Partition function of an Ising spin glass on a random cubic graph

Spins σ = ±1 on sites a to p have H = −ΣJσσ′ over 24 bonds.
J = 1: bh, bk, bp, ce, cj, df, dl, en, gi, gj, hi, jl, lm
J = −1: ai, am, ap, co, dn, eo, fh, fk, gk, mp, no
Bound ln Z at kT = 2.

Bounds are rounded outwards (lower ones down, upper ones up), and the gaps between them come from the printed numbers.

As a trial state, keep only the tree ai, ap, bh, bp, ce, df, dl, dn, eo, fh, fk, gj, gk, lm, no. Correlations multiply along it, with t = tanh(1/2) = 0.4621, so the other bonds' J⟨σσ⟩ are: am via pbhfdl, −t⁷; bk via hf, t³; cj via eondfkg, −t⁸; co via e, t²; en via o, t²; gi via kfhbpa, −t⁷; hi via bpa, t⁴; jl via gkfd, t⁵; mp via ldfhb, t⁶. Gibbs–Bogoliubov adds (2t² + t³ + t⁴ + t⁵ + t⁶ − 2t⁷ − t⁸)/T to 16 ln 2 + 15 ln cosh(1/2), so ln Z ≥ 13.187. Retuning the tree's correlations gives 13.398, with eo moving most, to −0.84.

If a random tree contains each bond with probability ρ, then H is the mean of tree models with couplings J/ρ, and convexity bounds ln Z from above. With the two trees
ai, ap, bk, ce, cj, co, df, dn, fk, gi, gk, hi, jl, mp, no
am, ap, bh, bp, cj, dl, dn, en, eo, fh, fk, gi, gj, hi, lm
equally likely, ln Z ≤ 16 ln 2 + 9 ln cosh(1) + 6 ln cosh(1/2) ≤ 15.716. Over all 110,896 spanning trees, ρ is the effective resistance: it runs from 1/2 on eo to about 0.76 on cj. The unrounded values give 15.481.

Any n sites can hold Σρ ≤ n − 1, and within that limit the best ρ evens out |J|/ρ. Taking the densest part each time, and then contracting it, gives the bonds among c, e, n, o, with Σ|J| = 5 for three tree bonds; then the rest, with Σ|J| = 19 for twelve tree bonds. So ln Z ≤ 16 ln 2 + 3 ln cosh(5/6) + 12 ln cosh(19/24) ≤ 15.453, whatever the signs.

Splitting Z by the relative signs of some spins merges them into one, which feels the sum of their fields. Each line bounds one branch's ln Z with its own best ρ, after any constant ΣJσσ′/T among the merged spins.
a = m: field −i + l − 2p; −1/2 + 15 ln 2 + ln cosh(1) + 3 ln cosh(5/6) + 10 ln cosh(4/5) ≤ 14.179
a = −m: field −i − l; 1/2 + 15 ln 2 + 3 ln cosh(5/6) + 10 ln cosh(3/4) + ln cosh(1/2) ≤ 14.540
a = m = g: field j − k + l − 2p; −1/2 + 14 ln 2 + ln cosh(1) + 3 ln cosh(5/6) + 8 ln cosh(13/16) + ln cosh(1/2) ≤ 13.0904
a = m = −g: field −2i − j + k + l − 2p; −1/2 + 14 ln 2 + 2 ln cosh(1) + 4 ln cosh(7/8) + 7 ln cosh(6/7) ≤ 13.7471
a = −m = g: field j − k − l; 1/2 + 14 ln 2 + 3 ln cosh(5/6) + 8 ln cosh(3/4) + 2 ln cosh(1/2) ≤ 13.4501
a = −m = −g: field −2i − j + k − l; 1/2 + 14 ln 2 + ln cosh(1) + 3 ln cosh(5/6) + 8 ln cosh(13/16) + ln cosh(1/2) ≤ 14.0904
The table sums Z over these branches and those of further splits, giving each its own retuned tree for the lower bound. The spins are picked greedily for the upper bound, in an untimed search. Gaps are relative to ln Z − 16 ln 2, which by enumeration is 2.997.
spins merged | ln Z ≥ | ln Z ≤ | gap | time
am | 13.463 | 15.069 | 54% | 0.2 s
amg | 13.634 | 15.048 | 47% | 0.3 s
amgj | 13.721 | 14.826 | 37% | 0.5 s
amgjb | 13.826 | 14.733 | 30% | 0.8 s
amgjbi | 13.867 | 14.511 | 21% | 1 s
amgjbip | 13.862 | 14.511 | 22% | 3 s
amgjbipe | 13.935 | 14.513 | 19% | 4 s

Of three rings of 3 bonds, amp is frustrated; of two rings of 4 bonds, none is frustrated. Enumeration gives the levels −18 (×12), −16 (×66), −14 (×208), −12 (×580), … and ln Z = 14.087. Bethe's choice ρ = 1 gives 13.973. At other temperatures, without branching, ln Z is bounded as follows.
T | tree ≥ | exact | reweighted ≤
8 | 11.21 | 11.28 | 11.39
4 | 11.60 | 11.85 | 12.27
1 | 20.40 | 21.29 | 25.30
1/2 | 38.09 | 38.59 | 48.72